Four particles on a line with contact forces, of masses 3, 3, 2 and 2

In the 1D continuum (ħ = 1), four particles with masses 3, 3, 2 and 2 have
H = p₁²/6 + p₂²/6 + p₃²/4 + p₄²/4 − 3δ(x₁₂) − 4δ(x₁₃) − 4δ(x₁₄) − δ(x₂₃) − 2δ(x₂₄) − 6δ(x₃₄).
E is the bottom of the spectrum at zero total momentum, with no exchange symmetry imposed. Here xᵢⱼ = xᵢ − xⱼ.

Final and intermediate bounds are rounded outwards (lower ones down, upper ones up). Percentage gaps come from the printed bounds.

1. Pairs. If the momentum k is conjugate to a separation x, the lowest level of ak² − gδ(x) is −g²/(4a). A sum of such terms is at least the sum of their minima, and repulsions can be dropped. If each particle splits its kinetic energy equally among its pairs, they get a = 1/9, 5/36, 5/36, 5/36, 5/36, 1/6, and E ≥ −(9/(1/9) + 2·16/(5/36) + 1/(5/36) + 4/(5/36) + 36/(1/6))/4 = −140.85.

2. Local energy. The kinks of ψ = exp(−0.3(15|x₁₂| + 16|x₁₃| + 16|x₁₄| + 4|x₂₃| + 8|x₂₄| + 20|x₃₄|)) cancel every δ. With the particles in a given order, ψ decays along each gap at a rate that sums the coefficients across it. Let Q = Σ (change of rate at a particle)²/(its mass). With rates in units of 0.3, Hψ/ψ = −0.045Q. Up to symmetry the orders are
1234: rates 47, 44, 44; Q = 47²/3 + 3²/3 + 44²/2 = 5122/3
1243: rates 47, 44, 40; Q = 47²/3 + 3²/3 + 4²/2 + 40²/2 = 4642/3
1324: rates 47, 55, 44; Q = 47²/3 + 8²/2 + 11²/3 + 44²/2 = 5330/3
1342: rates 47, 55, 27; Q = 47²/3 + 8²/2 + 28²/2 + 27²/3 = 4210/3
1423: rates 47, 59, 40; Q = 47²/3 + 12²/2 + 19²/3 + 40²/2 = 5186/3
1432: rates 47, 59, 27; Q = 47²/3 + 12²/2 + 32²/2 + 27²/3 = 4690/3
2134: rates 27, 44, 44; Q = 27²/3 + 17²/3 + 44²/2 = 3922/3
2143: rates 27, 44, 40; Q = 27²/3 + 17²/3 + 4²/2 + 40²/2 = 3442/3
2314: rates 27, 59, 44; Q = 27²/3 + 32²/2 + 15²/3 + 44²/2 = 1798
2413: rates 27, 55, 40; Q = 27²/3 + 28²/2 + 15²/3 + 40²/2 = 1510
3124: rates 40, 55, 44; Q = 40²/2 + 15²/3 + 11²/3 + 44²/2 = 5650/3
3214: rates 40, 59, 44; Q = 40²/2 + 19²/3 + 15²/3 + 44²/2 = 5890/3
By Barta's inequality the worst order, 3214, gives E ≥ −0.045·(5890/3) = −88.35.

3. The same ψ as a trial state. An order's weight is its relative multiplicity (1 unless marked) over the product of its rates:
Σ weights = 1/90992 + 1/82720 + 1/113740 + 1/69795 + 1/110920 + 1/74871 + 1/52272 + 1/47520 + 1/70092 + 1/59400 + 1/96800 + 1/103840 ≤ 0.00015981,
Σ weights·Q = (5122/3)/90992 + (4642/3)/82720 + (5330/3)/113740 + (4210/3)/69795 + (5186/3)/110920 + (4690/3)/74871 + (3922/3)/52272 + (3442/3)/47520 + 1798/70092 + 1510/59400 + (5650/3)/96800 + (5890/3)/103840 ≥ 0.24825,
so E ≤ −0.045·0.24825/0.00015981 ≤ −69.90.

Result: −88.35 ≤ E ≤ −69.90. Relative to the trial state's total binding, 69.90, the gaps are 102% (equal shares) and 26.4% (local energy). Orders equivalent to 3214 hold 6.0% of ψ², and those equivalent to 2143, with the largest weight, hold 13.2%.

The same argument bounds each pair of fragments. Their largest Q add up to one of these values, each shown for one split:
234 and 1: 24²/2 + 4²/3 + 28²/2 = 2056/3
134 and 2: 36²/2 + 36²/2 = 1296
124 and 3: 31²/3 + 7²/3 + 24²/2 = 1874/3
123 and 4: 31²/3 + 11²/3 + 20²/2 = 1682/3
34 and 12: 20²/2 + 20²/2 + 15²/3 + 15²/3 = 550
24 and 13: 8²/3 + 8²/2 + 16²/3 + 16²/2 = 800/3
23 and 14: 4²/3 + 4²/2 + 16²/3 + 16²/2 = 680/3
So the break-up threshold is at least −0.045·1296 = −58.32, and the cluster is bound by at least 11.58.

Second case. Four particles with masses 2, 3, 2 and 3 have
H = p₁²/4 + p₂²/6 + p₃²/4 + p₄²/6 − 4δ(x₁₂) − δ(x₁₄) − δ(x₂₃) − δ(x₂₄) − 6δ(x₃₄).

1. Pairs. If each particle splits its kinetic energy equally among its attractive pairs, they get a = 13/72, 13/72, 13/72, 1/9, 13/72, and E ≥ −(16/(13/72) + 2/(13/72) + 1/(1/9) + 36/(13/72))/4 = −4005/52 ≥ −77.02.

2. Local energy. The kinks of ψ = exp(−0.3(16|x₁₂| + 4|x₁₄| + 4|x₂₃| + 5|x₂₄| + 24|x₃₄|)) cancel every δ. With rates in units of 0.3, Hψ/ψ = −0.045Q. Up to symmetry the orders are
1234: rates 20, 13, 33; Q = 20²/2 + 7²/3 + 20²/2 + 33²/3 = 2338/3
1243: rates 20, 13, 28; Q = 20²/2 + 7²/3 + 15²/3 + 28²/2 = 2050/3
1324: rates 20, 48, 33; Q = 20²/2 + 28²/2 + 15²/3 + 33²/3 = 1030
1342: rates 20, 48, 25; Q = 20²/2 + 28²/2 + 23²/3 + 25²/3 = 2930/3
1423: rates 20, 45, 28; Q = 20²/2 + 25²/3 + 17²/3 + 28²/2 = 2690/3
1432: rates 20, 45, 25; Q = 20²/2 + 25²/3 + 20²/2 + 25²/3 = 2450/3
2134: rates 25, 13, 33; Q = 25²/3 + 12²/2 + 20²/2 + 33²/3 = 2530/3
2143: rates 25, 13, 28; Q = 25²/3 + 12²/2 + 15²/3 + 28²/2 = 2242/3
2314: rates 25, 45, 33; Q = 25²/3 + 20²/2 + 12²/2 + 33²/3 = 2530/3
2413: rates 25, 48, 28; Q = 25²/3 + 23²/3 + 20²/2 + 28²/2 = 2930/3
3124: rates 28, 48, 33; Q = 28²/2 + 20²/2 + 15²/3 + 33²/3 = 1030
3214: rates 28, 45, 33; Q = 28²/2 + 17²/3 + 12²/2 + 33²/3 = 2770/3
By Barta's inequality a worst order, 1324, gives E ≥ −0.045·1030 = −46.35.

3. The same ψ as a trial state.
Σ weights = 1/8580 + 1/7280 + 1/31680 + 1/24000 + 1/25200 + 1/22500 + 1/10725 + 1/9100 + 1/37125 + 1/33600 + 1/44352 + 1/41580 ≤ 0.00071770,
Σ weights·Q = (2338/3)/8580 + (2050/3)/7280 + 1030/31680 + (2930/3)/24000 + (2690/3)/25200 + (2450/3)/22500 + (2530/3)/10725 + (2242/3)/9100 + (2530/3)/37125 + (2930/3)/33600 + 1030/44352 + (2770/3)/41580 ≥ 0.58775,
so E ≤ −0.045·0.58775/0.00071770 ≤ −36.85.

Result: −46.35 ≤ E ≤ −36.85. Relative to the trial state's total binding, 36.85, the gaps are 109% (equal shares) and 25.8% (local energy). Orders equivalent to 1324 hold 4.4% of ψ², and those equivalent to 1243, with the largest weight, hold 19.1%.

The same argument bounds each pair of fragments. Their largest Q add up to one of these values, each shown for one split:
234 and 1: 28²/2 + 1²/3 + 29²/3 = 2018/3
134 and 2: 4²/2 + 24²/2 + 28²/3 = 1672/3
124 and 3: 20²/2 + 1²/3 + 21²/3 = 1042/3
123 and 4: 16²/2 + 4²/2 + 20²/3 = 808/3
34 and 12: 24²/2 + 24²/3 + 16²/2 + 16²/3 = 2080/3
24 and 13: 5²/3 + 5²/3 = 50/3
23 and 14: 4²/3 + 4²/2 + 4²/2 + 4²/3 = 80/3
So the break-up threshold is at least −0.045·(2080/3) = −31.2, and the cluster is bound by at least 5.65.

Third case. Four particles with masses 2, 3, 3 and 2 have
H = p₁²/4 + p₂²/6 + p₃²/6 + p₄²/4 − 2δ(x₁₂) − 3δ(x₁₃) − 2δ(x₁₄) − 6δ(x₂₃) − δ(x₂₄) − 3δ(x₃₄).

1. Pairs. If each particle splits its kinetic energy equally among its pairs, they get a = 5/36, 5/36, 1/6, 1/9, 5/36, 5/36, and E ≥ −(4/(5/36) + 2·9/(5/36) + 4/(1/6) + 36/(1/9) + 1/(5/36))/4 = −128.4.

2. Local energy. The kinks of ψ = exp(−0.2(12|x₁₂| + 18|x₁₃| + 10|x₁₄| + 45|x₂₃| + 6|x₂₄| + 18|x₃₄|)) cancel every δ. With rates in units of 0.2, Hψ/ψ = −0.02Q. Up to symmetry the orders are
1234: rates 40, 79, 34; Q = 40²/2 + 39²/3 + 45²/3 + 34²/2 = 2560
1243: rates 40, 79, 81; Q = 40²/2 + 39²/3 + 2²/2 + 81²/3 = 3496
1324: rates 40, 85, 34; Q = 40²/2 + 45²/3 + 51²/3 + 34²/2 = 2920
1342: rates 40, 85, 63; Q = 40²/2 + 45²/3 + 22²/2 + 63²/3 = 3040
1423: rates 40, 54, 81; Q = 40²/2 + 14²/2 + 27²/3 + 81²/3 = 3328
1432: rates 40, 54, 63; Q = 40²/2 + 14²/2 + 9²/3 + 63²/3 = 2248
2134: rates 63, 79, 34; Q = 63²/3 + 16²/2 + 45²/3 + 34²/2 = 2704
2143: rates 63, 79, 81; Q = 63²/3 + 16²/2 + 2²/2 + 81²/3 = 3640
2314: rates 63, 54, 34; Q = 63²/3 + 9²/3 + 20²/2 + 34²/2 = 2128
2413: rates 63, 85, 81; Q = 63²/3 + 22²/2 + 4²/2 + 81²/3 = 3760
3124: rates 81, 85, 34; Q = 81²/3 + 4²/2 + 51²/3 + 34²/2 = 3640
3214: rates 81, 54, 34; Q = 81²/3 + 27²/3 + 20²/2 + 34²/2 = 3208
By Barta's inequality the worst order, 2413, gives E ≥ −0.02·3760 = −75.2.

3. The same ψ as a trial state.
Σ weights = 1/107440 + 1/255960 + 1/115600 + 1/214200 + 1/174960 + 1/136080 + 1/169218 + 1/403137 + 1/115668 + 1/433755 + 1/234090 + 1/148716 ≤ 0.000069935,
Σ weights·Q = 2560/107440 + 3496/255960 + 2920/115600 + 3040/214200 + 3328/174960 + 2248/136080 + 2704/169218 + 3640/403137 + 2128/115668 + 3760/433755 + 3640/234090 + 3208/148716 ≥ 0.20167,
so E ≤ −0.02·0.20167/0.000069935 ≤ −57.67.

Result: −75.2 ≤ E ≤ −57.67. Relative to the trial state's total binding, 57.67, the gaps are 123% (equal shares) and 30.4% (local energy). Orders equivalent to 2413 hold 3.3% of ψ², and those equivalent to 1234, with the largest weight, hold 13.3%.

The same argument bounds each pair of fragments. Their largest Q add up to one of these values, each shown for one split:
234 and 1: 51²/3 + 12²/2 + 63²/3 = 2262
134 and 2: 28²/2 + 8²/2 + 36²/3 = 856
124 and 3: 22²/2 + 6²/3 + 16²/2 = 382
123 and 4: 57²/3 + 6²/2 + 63²/3 = 2424
34 and 12: 18²/3 + 18²/2 + 12²/2 + 12²/3 = 390
24 and 13: 6²/3 + 6²/2 + 18²/2 + 18²/3 = 300
23 and 14: 45²/3 + 45²/3 + 10²/2 + 10²/2 = 1450
So the break-up threshold is at least −0.02·2424 = −48.48, and the cluster is bound by at least 9.19.